H₈⁷⁺ as a square antiprism: a lower bound from the local energy, built term by term

An electron moves around these fixed nuclei, with positions (x, y, z) in bohr:
  1: charge 1 at (1.13, 0, 0.67)
  2: charge 1 at (0, 1.13, 0.67)
  3: charge 1 at (−1.13, 0, 0.67)
  4: charge 1 at (0, −1.13, 0.67)
  5: charge 1 at (0.8, 0.8, −0.67)
  6: charge 1 at (−0.8, 0.8, −0.67)
  7: charge 1 at (−0.8, −0.8, −0.67)
  8: charge 1 at (0.8, −0.8, −0.67)
E is the ground-state energy. In atomic units, without the constant repulsion between the nuclei, H = −∇²/2 + V, where V is the sum over the nuclei of −(charge)/(distance from the nucleus). Write Δ for ∇².
A variational calculation with many Gaussians gives E ≈ −5.0138 (computed). The task is to prove a lower bound without a basis set.

Terms that are alike share a coefficient, and are written as sums:
  Σ is over all the nuclei
  Σ_K is over the pairs (1, 2), (1, 4), (2, 3), (3, 4), (5, 6), (5, 8), (6, 7) and (7, 8), 1.6 apart
  Σ_L is over the pairs (1, 5), (1, 8), (2, 5), (2, 6), (3, 6), (3, 7), (4, 7) and (4, 8), 1.6 apart
  Σ_M is over the pairs (1, 3), (2, 4), (5, 7) and (6, 8), 2.3 apart
  Σ_T is over the triples (1, 2, 5), (1, 4, 8), (2, 3, 6), (3, 4, 7), (5, 6, 2), (5, 8, 1), (6, 7, 3) and (7, 8, 4)
  Σ_U is over the triples (1, 2, 3), (1, 4, 3), (2, 1, 4), (2, 3, 4), (5, 6, 7), (5, 8, 7), (6, 5, 8) and (6, 7, 8)
Inside a sum, a, b and d are the electron's distances from the first, second and third nucleus. So |∇a| = 1 and Δa = 2/a, and c = ∇a·∇b is the cosine of the angle between the directions to the two nuclei. Also r² = x² + y² + z².

The local energy of φ = exp(−S) is
  W = Hφ/φ = V + ΔS/2 − |∇S|²/2.
For any state ψ, integration by parts gives ⟨ψ|H − W|ψ⟩ = ∫|∇ψ − ψ∇φ/φ|²/2 ≥ 0, so E ≥ inf W (Barta's inequality). Here S must be finite inside the region. It may have cusps, but no kink across a surface, which would add a delta function to W. W is concave in the coefficients of S, so optimizing them is a convex problem with one constraint for each configuration, and only a few constraints are active. Adding a multiple of f to S changes W at the rate Δf/2 − ∇S·∇f. It can raise the best bound by at most its coefficient times the sum of these rates, weighted by the active constraints' Lagrange multipliers. Limits are for ε → 0⁺. Where W diverges, the constraint is that its leading coefficient is not negative, and the rates are those of that coefficient. The rates use the printed coefficients. Multipliers and optimized values are only computed. The multipliers add up to 1, apart from those where W diverges, and negligible ones are left out. “Proved” means that W ≥ the bound was verified for all configurations by interval arithmetic on boxes, with 1/r as a coordinate far away, and with each pole bounded through its coefficient. Proved bounds are rounded down, and the gaps and their percentages come from the bounds and E as printed.

Start with S = α Σ(a), a product of orbitals on all the nuclei. W's poles at the nuclei must not be negative, so α ≥ 1. But far away all the ∇a are parallel, so |∇S|² tends to at least 64, and the best bound is only −32. S needs each cusp only near its own nucleus.

Each new term comes from a scan of simple ones, with additive constants sized from the variational calculation. Every candidate in turn is added, with all the coefficients roughly optimized, and one is picked by how close its bound comes to the computed E, with a penalty for a long formula. The other candidates shown are sampled afterwards, favouring those that gain, but leaving out any that beat it or nearly tie. Pairs of the candidates shown are tried too, though some may be skipped. A pair is kept only if it looks clearly better than those tried that include the term picked and have no tiny coefficient. The search also tries dropping a term that it added earlier, or changing any additive constant in it. These tries are reported only when they are adopted.

Round 1. About 120 candidates are tried for a term βf, including these:
  f = Σ_K(1/(a² + b²)), Δf = Σ_K(−12/(a² + b²)² + 8a²/(a² + b²)³ + 8b²/(a² + b²)³ + 16abc/(a² + b²)³).
  f = Σ_M(ln(3 + (a − b)²)), Δf = Σ_M(4(a − b)/(a(3 + (a − b)²)) − 4(a − b)/(b(3 + (a − b)²)) + 4(1 − c)/(3 + (a − b)²) + 8(a − b)²(c − 1)/(3 + (a − b)²)²).
  f = ln(Σ(exp(−1.2a))), for which, with m for the sum, ∇m = Σ((−1.2 exp(−1.2a))∇a), Δm = Σ((1.44 − 2.4/a) exp(−1.2a)) and Δf = Δm/m − |∇m|²/m².
  f = Σ_K((a − b)⁴), Δf = Σ_K(8(a − b)³/a − 8(a − b)³/b + 24(1 − c)(a − b)²).
With all the coefficients optimized again:
  f | best β | bound
  Σ_K(1/(a² + b²)) | no gain (meaning under about 1% of what is left to gain)
  Σ_M(ln(3 + (a − b)²)) | −1.0 | −8.26
  ln(Σ(exp(−1.2a))) | −1.4 | −5.16
  Σ_K((a − b)⁴) | −0.032 | −6.84
Keep ln(Σ(exp(−1.2a))), so that S = α Σ(a) + β ln(Σ(exp(−1.2a))).
With β = −1.4 and α = 0.108, E ≥ −5.167 is proved, which leaves a gap of 0.15 to the computed E.
At the optimum, the active constraints are:
  (1) (0, 0, 0), 1.3 from nuclei 1, 2, 3, 4, 5, 6, 7 and 8: multiplier 0.58
  (2) (0, 1.42, 0.82), 0.33 from nucleus 2: multiplier 0.42

Round 2. About 110 candidates are tried for a term γf, including these:
  f = x²y²/(0.3 + r²)², Δf = 2x²/(0.3 + r²)² + 2y²/(0.3 + r²)² − 44x²y²/(0.3 + r²)³ + 24r²x²y²/(0.3 + r²)⁴.
  f = Σ_M(ab/(0.3 + a + b)), Δf = Σ_M(2a/(b(0.3 + a + b)) + 2b/(a(0.3 + a + b)) + 2c/(0.3 + a + b) − 2a(2 + c)/(0.3 + a + b)² − 2b(2 + c)/(0.3 + a + b)² + 4ab(1 + c)/(0.3 + a + b)³).
  f = Σ_L(1/(3 + ab)), Δf = Σ_L(−2a/(b(3 + ab)²) − 2b/(a(3 + ab)²) − 2c/(3 + ab)² + 2a²/(3 + ab)³ + 2b²/(3 + ab)³ + 4abc/(3 + ab)³).
  f = Σ_U(abd/(a + b + d)²).
  f = Σ_U(abd/(a + b + d)³).
With all the coefficients optimized again:
  f | rates at (1), (2) | weighted sum | best γ | bound
  x²y²/(0.3 + r²)² | 0, 0.23 | 0.097 | no gain
  Σ_M(ab/(0.3 + a + b)) | 0.50, −1.6 | −0.38 | −0.13 | −5.115
  Σ_L(1/(3 + ab)) | −0.48, 0.57 | −0.039 | −0.76 | −5.139
  Σ_U(abd/(a + b + d)²) | 0.0089, −0.55 | −0.23 | −0.22 | −5.113
  Σ_U(abd/(a + b + d)³) | −0.17, −0.00019 | −0.099 | −0.75 | −5.088
Keep Σ_U(abd/(a + b + d)³), so that S = α Σ(a) + β ln(Σ(exp(−1.2a))) + γ Σ_U(abd/(a + b + d)³).
With γ = −0.75, β = −1.56 and α = 0.0934, E ≥ −5.091 is proved, which leaves a gap of 0.077.
At the optimum, the active constraints are:
  (1) (0.9, 0.9, 0.2), 0.88 from nucleus 5: multiplier 0.56
  (2) (0, 0, 0), 1.3 from nuclei 1, 2, 3, 4, 5, 6, 7 and 8: multiplier 0.32
  (3) (1.5, 0, 0.8), 0.39 from nucleus 1: multiplier 0.12
  (4) (ε, 1.13, 0.67), on nucleus 2: εW → α − 0.683β + 0.204γ − 1 (to three digits), multiplier 0.29

Round 3. About 100 candidates are tried for a term δf, including these:
  f = Σ_U(ln(a² + b² + d²)).
  f = Σ_L(ln(1 + (a − b)²)), Δf = Σ_L(4(a − b)/(a(1 + (a − b)²)) − 4(a − b)/(b(1 + (a − b)²)) + 4(1 − c)/(1 + (a − b)²) + 8(a − b)²(c − 1)/(1 + (a − b)²)²).
  f = Σ_K(1/(a + b)), Δf = Σ_K(−2/(a(a + b)²) − 2/(b(a + b)²) + 4(1 + c)/(a + b)³).
  f = Σ_K(ab/(1 + a + b)), Δf = Σ_K(2a/(b(1 + a + b)) + 2b/(a(1 + a + b)) + 2c/(1 + a + b) − 2a(2 + c)/(1 + a + b)² − 2b(2 + c)/(1 + a + b)² + 4ab(1 + c)/(1 + a + b)³).
  f = Σ_T(abd/(a + b + d)²).
With all the coefficients optimized again:
  f | rates at (1), (2), (3), (4) | weighted sum | best δ | bound
  Σ_U(ln(a² + b² + d²)) | −4.19, 10.7, −10.3, 0 | −0.16 | no gain
  Σ_L(ln(1 + (a − b)²)) | 4.0, 12, −2.0, −1.8 | 5.3 | 0.0056 | −5.062
  Σ_K(1/(a + b)) | 0.82, −0.65, 1.9, −0.78 | 0.25 | 0.033 | −5.083
  Σ_K(ab/(1 + a + b)) | −0.69, 2.1, −3.9, 1.2 | 0.17 | 0.086 | −5.080
  Σ_T(abd/(a + b + d)²) | −0.42, 0.18, −0.90, 0.75 | −0.068 | −0.099 | −5.086
Keep Σ_L(ln(1 + (a − b)²)), so that S = α Σ(a) + β ln(Σ(exp(−1.2a))) + γ Σ_U(abd/(a + b + d)³) + δ Σ_L(ln(1 + (a − b)²)).
With δ = 0.0056, γ = −0.7, β = −1.56 and α = 0.089, E ≥ −5.064 is proved, which leaves a gap of 0.050.
At the optimum, the active constraints are:
  (1) (0, 0, 1.2), 1.2 from nuclei 1, 2, 3 and 4: multiplier 0.36
  (2) (0.56, 0, −0.02), 0.89 from nucleus 1: multiplier 0.3
  (3) (0, 1.2, −0.1), 0.77 from nucleus 2: multiplier 0.24
  (4) (0, 1.44, 0.82), 0.34 from nucleus 2: multiplier 0.1
  (5) (ε, 1.13, 0.67), on nucleus 2: εW → α − 0.683β + 0.204γ − 1.8δ − 1 (to three digits), multiplier 0.3

Round 4. About 100 candidates are tried for a term ηf, including these:
  f = Σ_M(1/(a² + b²)), Δf = Σ_M(−12/(a² + b²)² + 8a²/(a² + b²)³ + 8b²/(a² + b²)³ + 16abc/(a² + b²)³).
  f = Σ_K(ln(a² + b²)), Δf = Σ_K(12/(a² + b²) − 4a²/(a² + b²)² − 4b²/(a² + b²)² − 8abc/(a² + b²)²).
  f = ln(Σ(exp(−2a))), for which, with m for the sum, ∇m = Σ((−2 exp(−2a))∇a), Δm = Σ((4 − 4/a) exp(−2a)) and Δf = Δm/m − |∇m|²/m².
  f = Σ_K(1/(a² + b²)).
  f = Σ_M(ab/(a + b)), Δf = Σ_M(2a/(b(a + b)) + 2b/(a(a + b)) + 2c/(a + b) − 2a(2 + c)/(a + b)² − 2b(2 + c)/(a + b)² + 4ab(1 + c)/(a + b)³).
  f = Σ_M(ln(a² + b²)), Δf = Σ_M(12/(a² + b²) − 4a²/(a² + b²)² − 4b²/(a² + b²)² − 8abc/(a² + b²)²).
With all the coefficients optimized again:
  f | rates at (1), (2), (3), (4), (5) | weighted sum | best η | bound
  Σ_M(1/(a² + b²)) | −0.0605, −0.523, 0.470, 0.749, 0 | 0.0090 | no gain
  Σ_K(ln(a² + b²)) | −2.9, 6.5, −2.0, −10, 0 | −0.57 | −0.017 | −5.057
  ln(Σ(exp(−2a))) | 1.44, 0.162, 0.583, −0.550, −1.68 | 0.15 | 0.14 | −5.050
  Σ_K(1/(a² + b²)) | 1.3, −0.74, 0.85, 2.1, 0 | 0.66 | 0.012 | −5.056
  Σ_M(ab/(a + b)) | −1.4, 0.82, 0.20, −1.7, 1.0 | −0.08 | no gain
  Σ_M(ln(a² + b²)) | −0.26, 3.6, −1.5, −5.0, 0 | 0.13 | no gain
Keep ln(Σ(exp(−2a))), so that S = α Σ(a) + β ln(Σ(exp(−1.2a))) + γ Σ_U(abd/(a + b + d)³) + δ Σ_L(ln(1 + (a − b)²)) + η ln(Σ(exp(−2a))).
With η = 0.14, δ = 0.008, γ = −0.85, β = −1.995 and α = 0.0608, E ≥ −5.052 is proved, which leaves a gap of 0.038.
At the optimum, the active constraints are:
  (1) (0.69, 0, 0.19), 0.65 from nucleus 1: multiplier 0.54
  (2) (0, 0, 1.3), 1.3 from nuclei 1, 2, 3 and 4: multiplier 0.26
  (3) (0, 1.52, 0.85), 0.43 from nucleus 2: multiplier 0.2
  (4) (ε, 1.13, 0.67), on nucleus 2: εW → α − 0.683β + 0.204γ − 1.8δ − 1.68η − 1 (to three digits), multiplier 0.2

Round 5. About 80 candidates are tried for a term ζf, including these:
  f = Σ_M(1/(a + b)), Δf = Σ_M(−2/(a(a + b)²) − 2/(b(a + b)²) + 4(1 + c)/(a + b)³).
  f = Σ_K(ln(0.3 + (a − b)²)), Δf = Σ_K(4(a − b)/(a(0.3 + (a − b)²)) − 4(a − b)/(b(0.3 + (a − b)²)) + 4(1 − c)/(0.3 + (a − b)²) + 8(a − b)²(c − 1)/(0.3 + (a − b)²)²).
  f = Σ_T(abd/(a + b + d)³).
  f = Σ_M(ab/(3 + a + b)), Δf = Σ_M(2a/(b(3 + a + b)) + 2b/(a(3 + a + b)) + 2c/(3 + a + b) − 2a(2 + c)/(3 + a + b)² − 2b(2 + c)/(3 + a + b)² + 4ab(1 + c)/(3 + a + b)³).
  f = Σ_M((a − b)²/(a + b)²), Δf = Σ_M(4(a − b)/(a(a + b)²) − 4(a − b)/(b(a + b)²) + 4(1 − c)/(a + b)² − 4(a − b)²/(a(a + b)³) − 4(a − b)²/(b(a + b)³) + 12(1 + c)(a − b)²/(a + b)⁴).
One more from the sample is left out, because its weighted sum of rates is unreliable.
With all the coefficients optimized again:
  f | rates at (1), (2), (3), (4) | weighted sum | best ζ | bound
  Σ_M(1/(a + b)) | −0.397, 0.354, 0.809, −0.196 | 0.00026 | no gain
  Σ_K(ln(0.3 + (a − b)²)) | −1.5, 27, −4.1, −2.2 | 5.0 | 0.00094 | −5.048
  Σ_T(abd/(a + b + d)³) | −0.0614, −0.0172, −0.0623, 0.235 | −0.0031 | no gain
  Σ_M(ab/(3 + a + b)) | 0.886, −1.07, −1.67, 0.430 | −0.048 | −0.029 | −5.049
  Σ_M((a − b)²/(a + b)²) | 0.0936, 1.01, 0.537, −1.77 | 0.067 | 0.16 | −5.044
Keep Σ_M((a − b)²/(a + b)²), so that S = α Σ(a) + β ln(Σ(exp(−1.2a))) + γ Σ_U(abd/(a + b + d)³) + δ Σ_L(ln(1 + (a − b)²)) + η ln(Σ(exp(−2a))) + ζ Σ_M((a − b)²/(a + b)²).
With ζ = 0.16, η = 0.13, δ = 0.0096, γ = 0.54, β = −1.973 and α = 0.0615, E ≥ −5.044 is proved, which leaves a gap of 0.030.
At the optimum, the active constraints are:
  (1) (0, 0.83, 0.13), 0.62 from nucleus 2: multiplier 0.52
  (2) (0, 0.52, 1.25), 0.84 from nucleus 2: multiplier 0.23
  (3) (1.47, 0, 0.89), 0.40 from nucleus 1: multiplier 0.17
  (4) (0.53, 0.53, 0.5), 0.82 from nuclei 1 and 2: multiplier 0.08
  (5) (ε, 1.13, 0.67), on nucleus 2: εW → α − 0.683β + 0.204γ − 1.8δ − 1.68η − 1.77ζ − 1 (to three digits), multiplier 0.082

Round 6. About 80 candidates are tried for a term κf, including these:
  f = Σ_K(ln(a + b)), Δf = Σ_K(2/(a(a + b)) + 2/(b(a + b)) − 2(1 + c)/(a + b)²).
  f = Σ_K((a − b)²), Δf = Σ_K(12 − 4a/b − 4b/a − 4c).
  f = Σ_L(ln(a + b)), Δf = Σ_L(2/(a(a + b)) + 2/(b(a + b)) − 2(1 + c)/(a + b)²).
  f = Σ_L(ln(a² + b²)), Δf = Σ_L(12/(a² + b²) − 4a²/(a² + b²)² − 4b²/(a² + b²)² − 8abc/(a² + b²)²).
With all the coefficients optimized again:
  f | rates at (1), (2), (3), (4), (5) | weighted sum | best κ | bound
  Σ_K(ln(a + b)) | 2.2, −2.7, −5.5, 1.8, 1.3 | −0.16 | −0.013 | −5.0423
  Σ_K((a − b)²) | 0.24, 6.9, −8.1, 3.6, −6.4 | 0.098 | no gain
  Σ_L(ln(a + b)) | 3.17, −3.24, −5.58, 1.44, 1.25 | 0.17 | 0.020 | −5.0423
  Σ_L(ln(a² + b²)) | 7.45, −6.56, −10.6, 3.22, 0 | 0.82 | 0.012 | −5.0398
Keep Σ_L(ln(a² + b²)), so that S = α Σ(a) + β ln(Σ(exp(−1.2a))) + γ Σ_U(abd/(a + b + d)³) + δ Σ_L(ln(1 + (a − b)²)) + η ln(Σ(exp(−2a))) + ζ Σ_M((a − b)²/(a + b)²) + κ Σ_L(ln(a² + b²)).
With κ = 0.01, ζ = 0.14, η = 0.14, δ = 0.005, γ = 0.3, β = −2.027 and α = 0.047, E ≥ −5.041 is proved, which leaves a gap of 0.027.
At the optimum, the active constraints are:
  (1) (0, 0.61, 0.18), 0.71 from nucleus 2: multiplier 0.3
  (2) (0, 0.66, 1.24), 0.74 from nucleus 2: multiplier 0.28
  (3) (0.5, 0.5, 0.38), 0.85 from nuclei 1 and 2: multiplier 0.22
  (4) (1.61, 0, 0.46), 0.52 from nucleus 1: multiplier 0.2
  (5) (ε, 1.13, 0.67), on nucleus 2: εW → α − 0.683β + 0.204γ − 1.8δ − 1.68η − 1.77ζ − 1 (to three digits), multiplier 0.25

Round 7. About 70 candidates are tried for a term νf, including these:
  f = Σ_M(ln(0.3 + ab)), Δf = Σ_M(2a/(b(0.3 + ab)) + 2b/(a(0.3 + ab)) + 2c/(0.3 + ab) − a²/(0.3 + ab)² − b²/(0.3 + ab)² − 2abc/(0.3 + ab)²).
  f = ln(3 + r²), Δf = 6/(3 + r²) − 4r²/(3 + r²)².
  f = Σ_K(ln(1 + (a − b)²)), Δf = Σ_K(4(a − b)/(a(1 + (a − b)²)) − 4(a − b)/(b(1 + (a − b)²)) + 4(1 − c)/(1 + (a − b)²) + 8(a − b)²(c − 1)/(1 + (a − b)²)²).
  f = Σ(1/(0.3 + a²)), Δf = Σ(8a²/(0.3 + a²)³ − 6/(0.3 + a²)²).
With all the coefficients optimized again:
  f | rates at (1), (2), (3), (4), (5) | weighted sum | best ν | bound
  Σ_M(ln(0.3 + ab)) | 2.3, −3.1, 1.5, −4.7, 7.5 | 1.1 | 0.0057 | −5.0366
  ln(3 + r²) | 0.67, −0.46, 0.43, −0.78, 0 | 0.011 | 0.062 | −5.0394
  Σ_K(ln(1 + (a − b)²)) | 1.7, 2.3, 2.3, −3.9, −1.8 | 0.43 | 0.0017 | −5.0394
  Σ(1/(0.3 + a²)) | −0.47, 3.9, 0.29, 4.6, 0 | 1.9 | 0.0037 | −5.0336
Keep Σ(1/(0.3 + a²)), so that S = α Σ(a) + β ln(Σ(exp(−1.2a))) + γ Σ_U(abd/(a + b + d)³) + δ Σ_L(ln(1 + (a − b)²)) + η ln(Σ(exp(−2a))) + ζ Σ_M((a − b)²/(a + b)²) + κ Σ_L(ln(a² + b²)) + ν Σ(1/(0.3 + a²)).
With ν = 0.004, κ = 0.015, ζ = 0.14, η = 0.133, δ = 0.0026, γ = 0.24, β = −2.027 and α = 0.0432, E ≥ −5.034 is proved, which leaves a gap of 0.020.

In all, S = 0.0432 Σ(a) − 2.027 ln(Σ(exp(−1.2a))) + 0.24 Σ_U(abd/(a + b + d)³) + 0.0026 Σ_L(ln(1 + (a − b)²)) + 0.133 ln(Σ(exp(−2a))) + 0.14 Σ_M((a − b)²/(a + b)²) + 0.015 Σ_L(ln(a² + b²)) + 0.004 Σ(1/(0.3 + a²))
gives E ≥ −5.034. The gap is 0.40% of the binding energy, −E.